The saturation field of a Heisenberg magnet on an infinite chain of corner-sharing squares

Site i has spin sᵢ and spin vector Sᵢ (ħ = 1). H is the sum of h over all shifts of the site numbers by multiples of 3. When −BΣᵢ Sᵢᶻ is added, the fully polarized state is a ground state exactly when B ≥ B*. Enclose B* for
  (a) h = 3S₁·S₂ + 3S₁·S₃ + S₂·S₄ + S₃·S₄, with all spins 1/2
  (b) h = S₁·S₂ + S₁·S₃ + S₂·S₄ + S₃·S₄, with all spins 3/2
  (c) h = S₁·S₂ + S₁·S₃ + S₂·S₄ + S₃·S₄, with all spins 1/2
  (d) h = S₁·S₂ + S₁·S₃ + S₂·S₄ + S₃·S₄, with spin 3/2 on site 1; 2 on sites 2 and 3

Bounds are rounded outwards (lower ones down, upper ones up). Percentages come from the rounded numbers as printed.

(a) Put nᵢ = sᵢ − Sᵢᶻ ≥ 0 and let J be the couplings. Counted from the polarized state, the energy is Σ Jnᵢnⱼ + Σ (B − Σⱼ Jsⱼ)nᵢ plus the transverse exchange. With |A|² = A†A, that exchange is the cross part of W/2, where
  W = (3/2)|S₁⁺ + 2S₂⁺|² + (3/2)|S₁⁺ + 2S₃⁺|² + (1/2)|2S₂⁺ + S₄⁺|² + (1/2)|2S₃⁺ + S₄⁺|² + translates.
The rest of W is Σ κᵢSᵢ⁻Sᵢ⁺, and Sᵢ⁻Sᵢ⁺ = nᵢ(2sᵢ + 1 − nᵢ) ≤ 2sᵢnᵢ. Both W and Σ Jnᵢnⱼ are nonnegative and can be dropped. So no number of flips lowers the energy once B ≥ Σⱼ Jsⱼ + κᵢsᵢ at every site:
site | Σⱼ Jsⱼ | κᵢ | field
1 | 4 | 3/2 + 3/2 + 1/2 + 1/2 = 4 | 6
2 | 2 | 6 + 2 = 8 | 6
3 | 2 | 6 + 2 = 8 | 6
So B* ≤ 6.

One magnon, made by Σ uᵢSᵢ⁻, lowers the energy if B < Σ Jsᵢsⱼ(uᵢ − uⱼ)²/Σ sᵢuᵢ². With u = (2, −1, −1) in every cell,
  B* ≥ [2·3²]/[(1/2)·2² + 1²] = 6. The bounds meet, so B* = 6.

(b) Now
  W = (1/2)|S₁⁺ + 2S₂⁺|² + (1/2)|S₁⁺ + 2S₃⁺|² + (1/2)|2S₂⁺ + S₄⁺|² + (1/2)|2S₃⁺ + S₄⁺|² + translates.
It is enough that B reach these fields:
site | Σⱼ Jsⱼ | κᵢ | field
1 | 6 | 1/2 + 1/2 + 1/2 + 1/2 = 2 | 9
2 | 3 | 2 + 2 = 4 | 9
3 | 3 | 2 + 2 = 4 | 9
So B* ≤ 9.

With u = (2, −1, −1) in every cell,
  B* ≥ [9·3²]/[(3/2)·2² + 3·1²] = 9. The bounds meet, so B* = 9.

(c) Now
  W = (1/2)|S₁⁺ + 2S₂⁺|² + (1/2)|S₁⁺ + 2S₃⁺|² + (1/2)|2S₂⁺ + S₄⁺|² + (1/2)|2S₃⁺ + S₄⁺|² + translates.
It is enough that B reach these fields:
site | Σⱼ Jsⱼ | κᵢ | field
1 | 2 | 1/2 + 1/2 + 1/2 + 1/2 = 2 | 3
2 | 1 | 2 + 2 = 4 | 3
3 | 1 | 2 + 2 = 4 | 3
So B* ≤ 3.

With u = (2, −1, −1) in every cell,
  B* ≥ [3²]/[(1/2)·2² + 1²] = 3. The bounds meet, so B* = 3.

(d) Now
  W = (1/2)|S₁⁺ + 2S₂⁺|² + (1/2)|S₁⁺ + 2S₃⁺|² + (1/2)|2S₂⁺ + S₄⁺|² + (1/2)|2S₃⁺ + S₄⁺|² + translates.
It is enough that B reach these fields:
site | Σⱼ Jsⱼ | κᵢ | field
1 | 8 | 1/2 + 1/2 + 1/2 + 1/2 = 2 | 11
2 | 3 | 2 + 2 = 4 | 11
3 | 3 | 2 + 2 = 4 | 11
So B* ≤ 11.

With u = (5, −2, −2) in every cell,
  B* ≥ [12·7²]/[(3/2)·5² + 4·2²] = 1176/107 ≥ 10.9906.

Hence 10.9906 ≤ B* ≤ 11, a gap of 0.086% of the lower bound.